A one-dimensional cluster A₂B₂ with contact forces

The real line holds two bosons A of mass 1 and two bosons B of mass 3. H = Σpᵢ²/2mᵢ + Σgᵢⱼδ(xᵢ − xⱼ) over six pairs (ħ = 1), where g(AA) = 2, g(AB) = −1 and g(BB) = −4. Is A₂B₂ stable, and where is the bottom E of its spectrum?

Decimal bounds, including those on the margin of stability, are rounded outwards (lower ones down, upper ones up). Percentages come from the printed bounds.

A pair of reduced mass μ has the cusp exp(−κ|x|), with κ = −μg: κ(AA) = −2 × 1/2 = −1, κ(AB) = 1 × 3/4 = 3/4 and κ(BB) = 4 × 3/2 = 6. So AB is bound at −½ × 3/4 × 1 = −3/8 and B₂ is bound at −½ × 6 × 4 = −12.

Hall–Post: the internal kinetic energy is the sum of the pairs' relative ones with weights (mᵢ + mⱼ)/8, and each weight divides that pair's energy. Dropping the AA repulsion leaves E ≥ −4 × (3/8)/(1/2) − 12/(3/4) = −19.

Barta: E is at least the least Hψ/ψ of any positive ψ. The product ψ of the six cusps cancels every δ, and decays in each gap at the rate a = Σκ of the pairs spanning it. With vᵢ = −∂ᵢ ln ψ/mᵢ, the four orderings up to reflection have
ordering | a | v | Hψ/ψ = −Σ½mv² | probability
AABB | 1/2, 3, 15/2 | −1/2, −5/2, −3/2, 5/2 | −1/8 − 25/8 − 27/8 − 75/8 = −16 | 65/321
ABAB | 1/2, 13/2, 15/2 | −1/2, −2, −1, 5/2 | −1/8 − 6 − 1/2 − 75/8 = −16 | 10/107
ABBA | 1/2, 13/2, 1/2 | −1/2, −2, 2, 1/2 | −1/8 − 6 − 6 − 1/8 = −49/4 | 75/107
BAAB | 15/2, 13/2, 15/2 | −5/2, 1, −1, 5/2 | −75/8 − 1/2 − 1/2 − 75/8 = −79/4 | 1/321
The least value, in BAAB, proves E ≥ −79/4 = −19.7500. The probabilities go as 1/Πa, halved for ABBA and BAAB with no separate mirror image, and averaging gives E ≤ −1432/107 ≤ −13.3831.

The v need not be a gradient. Squaring ∂ᵢ + mᵢvᵢ proves E ≥ −max Σ½mv² whenever the separation speeds of two neighbours, before and after their exchange, add up to at least −2g: −4 for AA, 2 for AB and 8 for BB. The optimum rounds to this, with v reversed and negated in mirror images.
ordering | v | Σ½mv²
AABB | 0, −1.93, −1.68, 2.32 | 14.16965
ABAB | −0.86, −1.96, −0.21, 2.31 | 14.1584
ABBA | −1.48, −2, 2, 1.48 | 14.1904
BAAB | −2.1, 1, −1, 2.1 | 14.23
In AABB, for instance, AA has 2 × (−1.93) = −3.86, AB has 0.25 + 1.75 = 2 with ABAB and BB has 2 × 4 = 8. Hence E ≥ −14.23.

For an upper bound, let the rate in a gap depend freely on the two groups that it separates: a = 1 for A–AB₂, 7.3 for B–A₂B, 2.8 for A₂–B₂ and 7 for AB–AB.
ordering | probability, rounded to sum to 1 | v | Σ½mv² | contacts Σga
AABB | 0.3463 | −1, −1.8, −1.5, 73/30 | 14.38 | 2 − 2.8 − 29.2 = −30
ABAB | 0.1385 | −1, −2, −0.3, 73/30 | 15.43 | −1 − 7 − 7.3 = −15.3
ABBA | 0.5057 | −1, −2, 2, 1 | 13.00 | −1 − 28 − 1 = −30
BAAB | 0.0095 | −73/30, 0.3, −0.3, 73/30 | 17.85 | −7.3 + 14 − 7.3 = −0.6
The unrounded entries give E ≤ −13.8255, and sums of 3, 8 and 24 such functions, with identical particles told apart and then symmetrized, give −13.8925, −13.9170 and −13.9268 (1.3 s).

Against E ≤ −13.9268, relative gaps are 36% for Hall–Post, 42% for Barta and 1.8% for the unrounded v, whose bound is −14.1757 (10 ms). Dropping the AA repulsion lowers that to −15.039. Uncertified, the optimum's multipliers (and the trial state) give probability 0.341 (0.455) to ABBA, 0.505 (0.392) to AABB and 0.145 (0.145) to ABAB, the trial state's three likeliest orderings, while ⟨δ⟩ is 0.05 (0.32) for AA, 1.05 (1.07) for AB and 6.06 (6.05) for BB.

The same bound on the fragments gives thresholds of at least −13.5112 for A + AB₂, −12 for A₂ + B₂, −3/4 for AB + AB and at least −0.5770 for B + A₂B. So A₂B₂ is stable, by at least 0.4156, or about 3.0% of |E|.